Density-matrix bounds for triplet borylcarbene (H₂BCH) as the C–H1 bond stretches, (4e, 5o)

The model geometry, chosen for the triplet, is planar Cs, with these bond lengths in Å: B–C 1.51; C–H1 1.09; B–H2 1.21; B–H3 1.20. Angles: H2–B–C 120°, H3–B–C 121°, H1–C–B 145°. Dihedral: H2–B–C–H1 0°. From there C–H1 is set to r = 1.09, 1.3, 1.6, 1.9, 2.2 and 2.7 Å, the pieces moving rigidly. At each point H is the Coulomb Hamiltonian of 4 electrons in the 5 natural orbitals of a ³A″ CASSCF/cc-pVDZ solution, with 5 inner orbitals (5 a′) kept full. This finite model is defined by its integrals in double precision, and its lower bounds say nothing about the continuum.

Orbitals at 1.09 Å (Cs labels; main atomic weights; outer means beyond the valence shells):
1 (a′): σ(C–H1); H1 1s 43%, C 2p 34%
2 (a′): on C; C 2p 86%, C 2s 8%
3 (a″): π(B–C); C 2p 82%, B 2p 17%
4 (a′): σ*(C–H1); H1 1s 55%, C 2p 24%
5 (a″): partly outer C p

E(r) is H's lowest triplet eigenvalue, in millihartree (mEh) from −64.192 hartree. The correlation energy will mean its depth below Φ, the high-spin determinant of these orbitals with most weight in that state. How do the lower bounds hold up along this path, and what do they prove about its shape?

Energy bounds are rounded outwards (lower ones down, upper ones up). The gaps and percentages that follow come from the printed numbers, and are rounded up where marked ≤.

⟨H⟩ is linear in the one- and two-electron density matrices (the moments), so its minimum under conditions that every state obeys is a lower bound, here certified in interval arithmetic. The minimizing moments are called the optimum. With annihilators a, occupations n = a†a and their total N, ⟨B†B⟩ ≥ 0 for any linear combination B of monomials aa (D), a†a† (Q) or a†a (G). For aaa (T1) or a†aa (T2), the three-electron terms cancel in ⟨B†B + BB†⟩ ≥ 0. With S_z = S = 1, the sum rules are ⟨X(N↑ − 3)⟩ = ⟨X(N↓ − 1)⟩ = ⟨XS₊⟩ = 0 for X = 1 or a†a.

Full CI gives the trial state Ψ (³A″), which is numerically exact, so the gaps below are the lower bounds' own slack.
r | natural occupations | weight of Φ | correlation energy | E ≤
1.09 Å | 1.98 1.00 1.00 0.02 0.00 | 0.99 | 22.2 | −21.972
1.3 Å | 1.96 1.00 1.00 0.04 0.00 | 0.97 | 29.4 | −5.296
1.6 Å | 1.91 1.00 1.00 0.09 0.00 | 0.94 | 42.9 | 42.882
1.9 Å | 1.81 1.00 1.00 0.19 0.00 | 0.89 | 61.6 | 84.699
2.2 Å | 1.66 1.00 0.99 0.35 0.00 | 0.79 | 85.7 | 111.445
2.7 Å | 1.41 1.00 0.99 0.59 0.00 | 0.58 | 124 | 130.259
At 2.7 Å, Φ is a poor reference. It may lie well above the Hartree–Fock determinant, which would make the relative gaps there look smaller.

Lower bounds, with each gap as a share of the correlation energy:
r | DQ | DQG | DQG+T1 | DQG+T1+T2
1.09 Å | −35.00 (59%) | −22.043 (0.32%) | −21.973 (≤ 0.0046%) | −21.973 (≤ 0.0046%)
1.3 Å | −21.34 (55%) | −5.423 (0.43%) | −5.297 (≤ 0.0035%) | −5.297 (≤ 0.0035%)
1.6 Å | 25.10 (41%) | 42.689 (0.45%) | 42.881 (≤ 0.0024%) | 42.881 (≤ 0.0024%)
1.9 Å | 67.87 (27%) | 84.557 (0.23%) | 84.698 (≤ 0.0017%) | 84.698 (≤ 0.0017%)
2.2 Å | 98.29 (15%) | 111.391 (0.063%) | 111.444 (≤ 0.0012%) | 111.444 (≤ 0.0012%)
2.7 Å | 119.11 (9.0%) | 130.176 (0.067%) | 130.258 (≤ 0.00081%) | 130.258 (≤ 0.00081%)
mean seconds | 0.03 | 0.06 | 0.09 | 0.4

Next is the DQG optimum, uncertified. An eigenvalue is the least value of a condition's mean square over B with coefficients of norm 1 (– if above −10⁻⁵).
r | DQG gap | largest difference from Ψ's occupations | T1 eigenvalue | T2 eigenvalue | gap closed by T1
1.09 Å | 0.071 | 0.0002 | −0.00009 | −0.00012 | 99%
1.3 Å | 0.127 | 0.0003 | −0.00023 | −0.00031 | 99.2%
1.6 Å | 0.193 | 0.0006 | −0.00063 | −0.00088 | 99.5%
1.9 Å | 0.142 | 0.0013 | −0.00095 | −0.0012 | 99.3%
2.2 Å | 0.054 | 0.0015 | −0.00052 | −0.00055 | 98%
2.7 Å | 0.083 | 0.014 | −0.00099 | −0.0013 | 99%

At 1.09 Å, Ψ has the leading weights |21100⟩ 0.986, |01120⟩ 0.0076, |11110⟩ 0.0032 (digits are occupations of that point's natural orbitals, in order). The DQG optimum violates T1, for example on orbitals 1 [σ(C–H1)], 2 [on C], 3 [π(B–C)], 4 [σ*(C–H1)] and 5 [partly outer C p]. Take B₁ = a₃↑a₁↓a₁↑, B₂ = a₅↑a₂↓a₁↑, B₃ = a₅↑a₄↓a₁↑ and B₄ = a₅↑a₄↑a₁↓ (braces are anticommutators).
rounded mean of | Ψ | DQG
{B₁†, B₁} = n₁↑n₁↓n₃↑ + (1−n₁↑)(1−n₁↓)(1−n₃↑) = 1 − n₁↑ − n₁↓ − n₃↑ + n₁↑n₁↓ + n₁↑n₃↑ + n₁↓n₃↑ | 0.985734 | 0.985666
{B₂†, B₂} = n₁↑n₂↓n₅↑ + (1−n₁↑)(1−n₂↓)(1−n₅↑) | 0.008544 | 0.008557
{B₃†, B₃} = n₁↑n₄↓n₅↑ + (1−n₁↑)(1−n₄↓)(1−n₅↑) | 0.002506 | 0.002523
{B₄†, B₄} = n₁↓n₄↑n₅↑ + (1−n₁↓)(1−n₄↑)(1−n₅↑) | 0.001414 | 0.001450
{B₁†, B₂} = [n₁↑ + (1−n₁↑)]a†₁↓a†₃↑a₅↑a₂↓ = a†₁↓a†₃↑a₅↑a₂↓ | 0.012422 | 0.012499
{B₁†, B₃} = [n₁↑ + (1−n₁↑)]a†₁↓a†₃↑a₅↑a₄↓ = a†₁↓a†₃↑a₅↑a₄↓ | −0.039024 | −0.039650
{B₁†, B₄} = −[n₁↓ + (1−n₁↓)]a†₁↑a†₃↑a₅↑a₄↑ = −a†₁↑a†₃↑a₅↑a₄↑ | 0.024109 | 0.024964
{B₂†, B₃} = [n₁↑n₅↑ − (1−n₁↑)(1−n₅↑)]a†₂↓a₄↓ = −(1 − n₁↑ − n₅↑)a†₂↓a₄↓ | 0.000626 | 0.000627
{B₂†, B₄} = [n₅↑ + (1−n₅↑)]a†₁↑a†₂↓a₄↑a₁↓ = a†₁↑a†₂↓a₄↑a₁↓ | 0.000279 | 0.000283
{B₃†, B₄} = [n₅↑ + (1−n₅↑)]a†₁↑a†₄↓a₄↑a₁↓ = a†₁↑a†₄↓a₄↑a₁↓ | −0.000154 | −0.000165
For B = B₁ − 2B₂ + 14B₃ − 14B₄, the last column gives ⟨B†B + BB†⟩ = 0.985666 + 4×0.008557 + 196×0.002523 + 196×0.001450 − 4×0.012499 − 28×0.039650 − 28×0.024964 − 56×0.000627 + 56×0.000283 + 392×0.000165 = −0.015170, against 0.011754 in Ψ. Alone, this 4×4 block gives E ≥ −22.034, closing 13% of the gap.

That optimum also violates T2, for example on orbitals 1 [σ(C–H1)], 2 [on C], 3 [π(B–C)], 4 [σ*(C–H1)] and 5 [partly outer C p]. Take B₁ = a†₄↓a₃↑a₂↑, B₂ = a†₄↓a₃↑a₁↑, B₃ = a†₁↓a₅↑a₄↑ and B₄ = a†₄↓a₅↑a₄↑, with {B₁†, B₃} = {B₂†, B₃} = 0.
rounded mean of | Ψ | DQG
{B₁†, B₁} = n₂↑n₃↑(1−n₄↓) + (1−n₂↑)(1−n₃↑)n₄↓ = n₄↓ + n₂↑n₃↑ − n₂↑n₄↓ − n₃↑n₄↓ | 0.986936 | 0.986844
{B₂†, B₂} = n₁↑n₃↑(1−n₄↓) + (1−n₁↑)(1−n₃↑)n₄↓ | 0.986639 | 0.986597
{B₃†, B₃} = (1−n₁↓)n₄↑n₅↑ + n₁↓(1−n₄↑)(1−n₅↑) | 0.985736 | 0.985691
{B₄†, B₄} = n₄↑(1−n₄↓)n₅↑ + (1−n₄↑)n₄↓(1−n₅↑) | 0.001416 | 0.001438
{B₁†, B₂} = [n₃↑(1−n₄↓) − (1−n₃↑)n₄↓]a†₂↑a₁↑ = (n₃↑ − n₄↓)a†₂↑a₁↑ | 0.000533 | 0.000539
{B₁†, B₄} = [(1−n₄↓) + n₄↓]a†₂↑a†₃↑a₅↑a₄↑ = a†₂↑a†₃↑a₅↑a₄↑ | −0.004381 | −0.004444
{B₂†, B₄} = [(1−n₄↓) + n₄↓]a†₁↑a†₃↑a₅↑a₄↑ = a†₁↑a†₃↑a₅↑a₄↑ | −0.024109 | −0.024964
{B₃†, B₄} = −[n₄↑n₅↑ − (1−n₄↑)(1−n₅↑)]a†₄↓a₁↓ = (1 − n₄↑ − n₅↑)a†₄↓a₁↓ | −0.028158 | −0.028114
For B = B₁ + 4B₂ + 5B₃ + 167B₄, the last column gives ⟨B†B + BB†⟩ = 0.986844 + 16×0.986597 + 25×0.985691 + 27889×0.001438 + 8×0.000539 − 334×0.004444 − 1336×0.024964 − 1670×0.028114 = −0.263215, against 0.214910 in Ψ. Alone, this 4×4 block gains next to nothing.

At 1.6 Å, where the DQG gap is largest in mEh, Ψ has the leading weights |21100⟩ 0.945, |01120⟩ 0.034, |11110⟩ 0.011. The DQG optimum violates T1, for example on orbitals 1 [σ(C–H1)], 2 [on C], 3 [π(B–C)], 4 [σ*(C–H1)] and 5 [partly outer C p]. Take B₁ = a₃↑a₁↓a₁↑, B₂ = a₅↑a₂↓a₁↑, B₃ = a₅↑a₄↓a₁↑ and B₄ = a₅↑a₄↑a₁↓.
rounded mean of | Ψ | DQG
{B₁†, B₁} = n₁↑n₁↓n₃↑ + (1−n₁↑)(1−n₁↓)(1−n₃↑) = 1 − n₁↑ − n₁↓ − n₃↑ + n₁↑n₁↓ + n₁↑n₃↑ + n₁↓n₃↑ | 0.94456 | 0.94466
{B₂†, B₂} = n₁↑n₂↓n₅↑ + (1−n₁↑)(1−n₂↓)(1−n₅↑) | 0.03672 | 0.03660
{B₃†, B₃} = n₁↑n₄↓n₅↑ + (1−n₁↑)(1−n₄↓)(1−n₅↑) | 0.00717 | 0.00721
{B₄†, B₄} = n₁↓n₄↑n₅↑ + (1−n₁↓)(1−n₄↑)(1−n₅↑) | 0.00365 | 0.00357
{B₁†, B₂} = [n₁↑ + (1−n₁↑)]a†₁↓a†₃↑a₅↑a₂↓ = a†₁↓a†₃↑a₅↑a₂↓ | −0.01887 | −0.01985
{B₁†, B₃} = [n₁↑ + (1−n₁↑)]a†₁↓a†₃↑a₅↑a₄↓ = a†₁↓a†₃↑a₅↑a₄↓ | −0.04526 | −0.04821
{B₁†, B₄} = −[n₁↓ + (1−n₁↓)]a†₁↑a†₃↑a₅↑a₄↑ = −a†₁↑a†₃↑a₅↑a₄↑ | 0.02847 | 0.03160
{B₂†, B₃} = [n₁↑n₅↑ − (1−n₁↑)(1−n₅↑)]a†₂↓a₄↓ = −(1 − n₁↑ − n₅↑)a†₂↓a₄↓ | −0.00792 | −0.00783
{B₂†, B₄} = [n₅↑ + (1−n₅↑)]a†₁↑a†₂↓a₄↑a₁↓ = a†₁↑a†₂↓a₄↑a₁↓ | −0.00015 | −0.00016
{B₃†, B₄} = [n₅↑ + (1−n₅↑)]a†₁↑a†₄↓a₄↑a₁↓ = a†₁↑a†₄↓a₄↑a₁↓ | 0.00132 | 0.00122
For B = B₁ + 3B₂ + 10B₃ − 10B₄, the last column gives ⟨B†B + BB†⟩ = 0.94466 + 9×0.03660 + 100×0.00721 + 100×0.00357 − 6×0.01985 − 20×0.04821 − 20×0.03160 − 60×0.00783 + 60×0.00016 − 200×0.00122 = −0.06744, against 0.03902 in Ψ. Alone, this 4×4 block gives E ≥ 42.771, closing 42% of the gap.

That optimum also violates T2, for example on orbitals 1 [σ(C–H1)], 3 [π(B–C)], 4 [σ*(C–H1)] and 5 [partly outer C p]. Take B₁ = a†₄↓a₃↑a₁↑, B₂ = a†₁↓a₅↑a₄↑ and B₃ = a†₄↓a₅↑a₄↑, with {B₁†, B₂} = 0.
rounded mean of | Ψ | DQG
{B₁†, B₁} = n₁↑n₃↑(1−n₄↓) + (1−n₁↑)(1−n₃↑)n₄↓ = n₄↓ + n₁↑n₃↑ − n₁↑n₄↓ − n₃↑n₄↓ | 0.94615 | 0.94659
{B₂†, B₂} = (1−n₁↓)n₄↑n₅↑ + n₁↓(1−n₄↑)(1−n₅↑) | 0.94456 | 0.94469
{B₃†, B₃} = n₄↑(1−n₄↓)n₅↑ + (1−n₄↑)n₄↓(1−n₅↑) | 0.00360 | 0.00341
{B₁†, B₃} = [(1−n₄↓) + n₄↓]a†₁↑a†₃↑a₅↑a₄↑ = a†₁↑a†₃↑a₅↑a₄↑ | −0.02847 | −0.03160
{B₂†, B₃} = −[n₄↑n₅↑ − (1−n₄↑)(1−n₅↑)]a†₄↓a₁↓ = (1 − n₄↑ − n₅↑)a†₄↓a₁↓ | 0.05036 | 0.04925
For B = B₁ − 2B₂ + 33B₃, the last column gives ⟨B†B + BB†⟩ = 0.94659 + 4×0.94469 + 1089×0.00341 − 66×0.03160 − 132×0.04925 = −0.14776, against 0.11825 in Ψ. Alone, this 3×3 block gives E ≥ 42.704, closing 7.8% of the gap.

At 2.7 Å, Ψ has the leading weights |21100⟩ 0.581, |01120⟩ 0.116, |11110⟩ 0.088. The DQG optimum violates T1, for example on orbitals 1 [σ(C–H1)], 2 [π(B–C)], 3 [mixed], 4 [σ*(C–H1)] and 5 [π*(B–C)]. Take B₁ = a₄↓a₃↑a₂↑, B₂ = a₃↑a₂↓a₁↑ and B₃ = a₅↓a₃↑a₁↑.
rounded mean of | Ψ | DQG
{B₁†, B₁} = n₂↑n₃↑n₄↓ + (1−n₂↑)(1−n₃↑)(1−n₄↓) = 1 − n₂↑ − n₃↑ − n₄↓ + n₂↑n₃↑ + n₂↑n₄↓ + n₃↑n₄↓ | 0.11627 | 0.11553
{B₂†, B₂} = n₁↑n₂↓n₃↑ + (1−n₁↑)(1−n₂↓)(1−n₃↑) | 0.04744 | 0.04523
{B₃†, B₃} = n₁↑n₃↑n₅↓ + (1−n₁↑)(1−n₃↑)(1−n₅↓) | 0.00024 | 0.00037
{B₁†, B₂} = −[n₃↑ + (1−n₃↑)]a†₂↑a†₄↓a₂↓a₁↑ = −a†₂↑a†₄↓a₂↓a₁↑ | −0.07407 | −0.07240
{B₁†, B₃} = [n₃↑ + (1−n₃↑)]a†₂↑a†₄↓a₅↓a₁↑ = a†₂↑a†₄↓a₅↓a₁↑ | 0.00270 | 0.00367
{B₂†, B₃} = −[n₁↑n₃↑ − (1−n₁↑)(1−n₃↑)]a†₂↓a₅↓ = (1 − n₁↑ − n₃↑)a†₂↓a₅↓ | −0.00158 | −0.00158
For B = 2B₁ + 3B₂ − 3B₃, the last column gives ⟨B†B + BB†⟩ = 4×0.11553 + 9×0.04523 + 9×0.00037 − 12×0.07240 − 12×0.00367 + 18×0.00158 = −0.01188, against 0.00140 in Ψ. Alone, this 3×3 block, the better of two tried, gives E ≥ 130.211, closing 42% of the gap.

One point's lower bound and another's upper bound enclose E(2.7 Å) − E(1.09 Å), which the trial energies put at 152.231.
conditions | at least | at most | width over that
DQG | 130.176 − (−21.972) = 152.148 | 130.259 − (−22.043) = 152.302 | 0.10%
DQG+T1 | 130.258 − (−21.972) = 152.23 | 130.259 − (−21.973) = 152.232 | 0.0013%
DQG+T1+T2 | 130.258 − (−21.972) = 152.23 | 130.259 − (−21.973) = 152.232 | 0.0013%
DQ proves that 1.09 Å is the lowest of these points in this orbital space.